The one-dimensional soft-Coulomb model of H₄⁺

Three electrons on a continuous line repel by w(r) = 1/√(r² + 1), in atomic units. Fixed nuclei of charges 1, 1, 1 and 1 at x = −3, −1, 1 and 3 attract each with v(x) = −1/√((x + 3)² + 1) − 1/√((x + 1)² + 1) − 1/√((x − 1)² + 1) − 1/√((x − 3)² + 1). E is the lowest doublet. Nuclear repulsion is not included.

Bounds, including those on v and orbital energies, are rounded outwards (lower ones down, upper ones up). Gaps come from the printed numbers.

Cutting the line at ±10 with Neumann conditions can only lower E, and v ≥ −0.420 outside. With one, two or three electrons out there, their repulsion dropped and the rest bounded as below, the energy is at least −3.433 − 0.420 = −3.853, −1.979 − 2 × 0.420 = −2.819 or −3 × 0.420 = −1.260. So a lower bound for |x| < 10 holds on the whole line, up to −3.853.

At the nuclei, v(1) = −1/√17 − 1/√5 − 1 − 1/√5 = −2.137 and v(3) = −1/√37 − 1/√17 − 1/√5 − 1 = −1.854. Inside the cuts, orbitals 1 to 5 have energies of at least −1.979, −1.710, −1.409, −1.101, −0.792. Dropping w gives E ≥ −2 × 1.979 − 1.710 = −5.668.

A preliminary trial state gives E ≤ −4.35. Bazley's inequality w ≥ P[P(w + c)⁻¹P]⁻¹P − c holds for any projection P and shift c > 0. If P keeps the orbital products with energy under the cutoff −4.35 + 3c, all others stay at or above −4.35, and a finite matrix gives the bound. Projected singly, the pairs in the orbitals (1,1,2), even or odd under exchange, would trade means for harmonic means:
pair | number | ⟨w⟩ | 1/⟨1/(w + 0.1)⟩ − 0.1
(1,1) even | 1 | 0.623 | 0.533
(1,2) odd | 1.5 | 0.500 − 0.140 ≈ 0.360 | 0.321
(1,2) even | 0.5 | 0.500 + 0.140 ≈ 0.640 | 0.553
First order is about −5.668 + 0.623 + 1.5 × 0.360 + 0.5 × 0.640 ≈ −4.185. The cutoff −4.05 keeps 33 doublets and gives −4.364. The best trial state's main configurations in the first eight orbitals have these uncertified weights.
orbitals | energy | in that matrix's lowest state | in the best trial state
(1,1,2) | −2 × 1.979 − 1.710 = −5.668 | 0.7662 | 0.7481
(1,2,3) | −1.979 − 1.710 − 1.409 = −5.098 | 0.1532 | 0.1599
(1,1,4) | −2 × 1.979 − 1.101 = −5.059 | 0.0663 | 0.0699
(1,3,4) | −1.979 − 1.409 − 1.101 = −4.489 | 0.0061 | 0.0076
(2,3,3) | −1.710 − 2 × 1.409 = −4.528 | 0.0041 | 0.0050
(1,2,5) | −1.979 − 1.710 − 0.792 = −4.481 | 0.0020 | 0.0025
(2,2,4) | −2 × 1.710 − 1.101 = −4.521 | 0.0020 | 0.0023
all others | – | 0.0001 | 0.0047

Rayleigh–Ritz with walls at ±10 gives upper bounds, and gaps are relative to w's effect, 1.31.
c | cutoff | Neumann states | lower | upper | gap | time
0.1 | −4.05 | 33 | −4.364 | −4.348 | 1.2% | 40 ms
0.3 | −3.45 | 80 | −4.3587 | −4.3544 | 0.33% | 60 ms
0.7 | −2.25 | 270 | −4.35660 | −4.35564 | 0.073% | 0.13 s
1.5 | 0.15 | 1031 | −4.35606 | −4.35589 | 0.013% | 0.94 s
So −4.35606 ≤ E ≤ −4.35589. Removing electrons in turn (the least spin is lowest, by Lieb–Mattis) leaves H₄²⁺ in [−3.43227, −3.43226], costing 0.92362 to 0.92380, then H₄³⁺ in [−1.97834, −1.97833], costing 1.45392 to 1.45394.

Moving the four nuclei gives:
spacings | nuclear repulsion | that plus E
1, 1, 1 | 3w(1) + 2w(2) + w(3) = 3.3320 | [−2.12180, −2.12135]
1.5, 1.5, 1.5 | 3w(1.5) + 2w(3) + w(4.5) = 2.5135 | [−2.33544, −2.33470]
2, 2, 2 | 3w(2) + 2w(4) + w(6) = 1.991111 | [−2.36495, −2.36477]
2.5, 2.5, 2.5 | 3w(2.5) + 2w(5) + w(7.5) = 1.6386 | [−2.32810, −2.32757]
3.5, 3.5, 3.5 | 3w(3.5) + 2w(7) + w(10.5) = 1.2018 | [−2.21318, −2.21289]
So along this path the total has a local minimum between (1.5, 1.5, 1.5) and (2.5, 2.5, 2.5).